An electron and a repulsive charge in a hard sphere with a tetrahedral field and an electric field

In atomic units and without spin, H = ½p² + 1/r + 0.1(x²z − y²z) + 0.4z in the continuum ball r < 3, with ψ = 0 at its wall. Enclose E, the lowest level with L_z ≡ 0 mod 2 and even parity in y. Levels are counted within that sector.

Bounds are rounded outwards (lower ones and floors down, upper ones up). Gaps come from the printed numbers.

Split off U = 0.1(x²z − y²z) + 0.4z, which is at least −1.0395 − 1.2 = −2.2395 in the ball. The rest separates, and local energies bound its first levels:
level | orbital (m) | at least | with U = −2.2395
1 | 1s | 1.279 | −0.961
2 | 2p (0) | 1.720 | −0.520
3 | 3d (0) | 2.382 | 0.142
4 | 3d (2) | 2.382 | 0.142
5 | 2s | 3.173 | 0.933
6 | 4f (0) | 3.214 | 0.974
7 | 4f (2) | 3.214 | 0.974
8 | 3p (0) | 4.083 | 1.843
9 | 5g (0) | 4.197 | 1.957
10 | 5g (2) | 4.197 | 1.957
11 | 5g (4) | 4.197 | 1.957
12 | 4d (0) | 5.267 | 3.027

Try f = (3 − r)Y(0, 0), where Y(ℓ, m) are normalized spherical harmonics with Condon–Shortley signs, taken real and going as cos mφ.
  (x²z − y²z)Y(0, 0) = r³[(2√105/105)Y(3, 2)], and ⟨r³⟩ = 135/28.
  zY(0, 0) = r[(√3/3)Y(1, 0)], and ⟨r⟩ = 3/2.
With ⟨½p²⟩ = 5/9 and ⟨1/r⟩ = 5/6, E ≤ 5/9 + 5/6 ≤ 1.389, and the variance is 0.8175. Temple's bound E ≥ ⟨H⟩ − variance/(ρ − ⟨H⟩) needs a floor ρ under level 2 but above ⟨H⟩, and −0.520 is too low.

To raise it, replace U by sU − 2.2395(1 − s), so that every level rises with s. A floor ρ for one level then stays valid at larger s. There, each negative root of (H − ρ)v = μ(H − ρ)²v in a basis gives a floor ρ + 1/μ for one of the levels below (Lehmann). With 308 polynomials, and each s chosen beforehand from their Ritz values:
s | floor used | new floors, from level 1 | seconds, given the matrices
0.45 | 3.027 for level 12 | −0.024, 0.502, 1.113, 1.166, 1.881, 1.985, 2.009, 2.838, 2.951, 2.969, 2.980 | 0.04
0.8 | 2.838 for level 8 | 0.629, 1.294, 1.821, 1.978, 2.587, 2.764, 2.806 | 0.03
0.85 | 2.764 for level 6 | 0.718, 1.405, 1.919, 2.094, 2.687 | 0.03
1 | 2.687 for level 5 | 0.983, 1.736, 2.210, 2.445 | 0.03
With ρ = 1.736 as the floor for level 2, the single function f gives about 1.3889 − 0.8175/0.3471, so E ≥ −1.0. Three orthogonal functions, each normalized, do better:
function | row of H | row of H² | coefficient
(3 − r)Y(0, 0) | 1.3889, −0.4410, 0.3703 | 2.7466, −3.3167, 1.0801 | 5
(3 − r)(r − 3/2)Y(0, 0) | −0.4410, 3.5000, 0.2449 | −3.3167, 18.8629, 1.1159 | 1
r(3 − r)Y(1, 0) | 0.3703, 0.2449, 1.7500 | 1.0801, 1.1159, 3.8076 | −2
That mixture has ⟨H⟩ ≈ 32.4269/30 ≈ 1.0809, ⟨H²⟩ ≈ 43.5257/30 ≈ 1.4509 and variance 0.283, so 0.64 ≤ E ≤ 1.09.

Lehmann's lower bound is Temple's for the best mixture. Here it and Ritz's upper bound use polynomials in r, x, y and z that vanish at the wall, and Δ ≈ 0.752 is the distance to level 2.
degree | functions | Lehmann from 1.736 | Ritz | gap/Δ | seconds, given the matrices
1 | 1 | −1.0 | 1.4 | 3.2 | 0.004
2 | 3 | 0.65 | 1.06 | 0.55 | 0.004
3 | 7 | 0.90 | 1.02 | 0.16 | 0.004
4 | 13 | 0.968 | 0.990 | 0.029 | 0.004
5 | 22 | 0.9787 | 0.9848 | 0.0081 | 0.004
7 | 50 | 0.98361 | 0.98383 | 2.9e-4 | 0.005
9 | 95 | 0.9838079 | 0.9838126 | 6.3e-6 | 0.008
11 | 161 | 0.983812287 | 0.983812344 | 7.6e-8 | 0.02
The first floor, −0.520, is below E itself.

The best function has ⟨x²z − y²z⟩ ≈ −0.300 (f has 0) and ⟨z⟩ ≈ −1.15 (f has 0), and its largest weights are 0.6490 on Y(0, 0), 0.3125 on Y(1, 0), 0.0285 on Y(2, 0), 0.0049 on Y(3, 2) and 0.0032 on Y(2, 2) (uncertified).

Scaling the applied fields:
factor | steps in s | level 2's floor before | after | lower | upper
0.1 | 1 | 1.496 | 1.721 | 1.27592 | 1.27593
0.3 | 1 | 1.048 | 1.727 | 1.24645 | 1.24646
0.7 | 4 | 0.152 | 1.742 | 1.11903 | 1.11904
1 | 4 | −0.520 | 1.736 | 0.98381 | 0.98382
1.3 | 6 | −1.192 | 1.706 | 0.82667 | 0.82668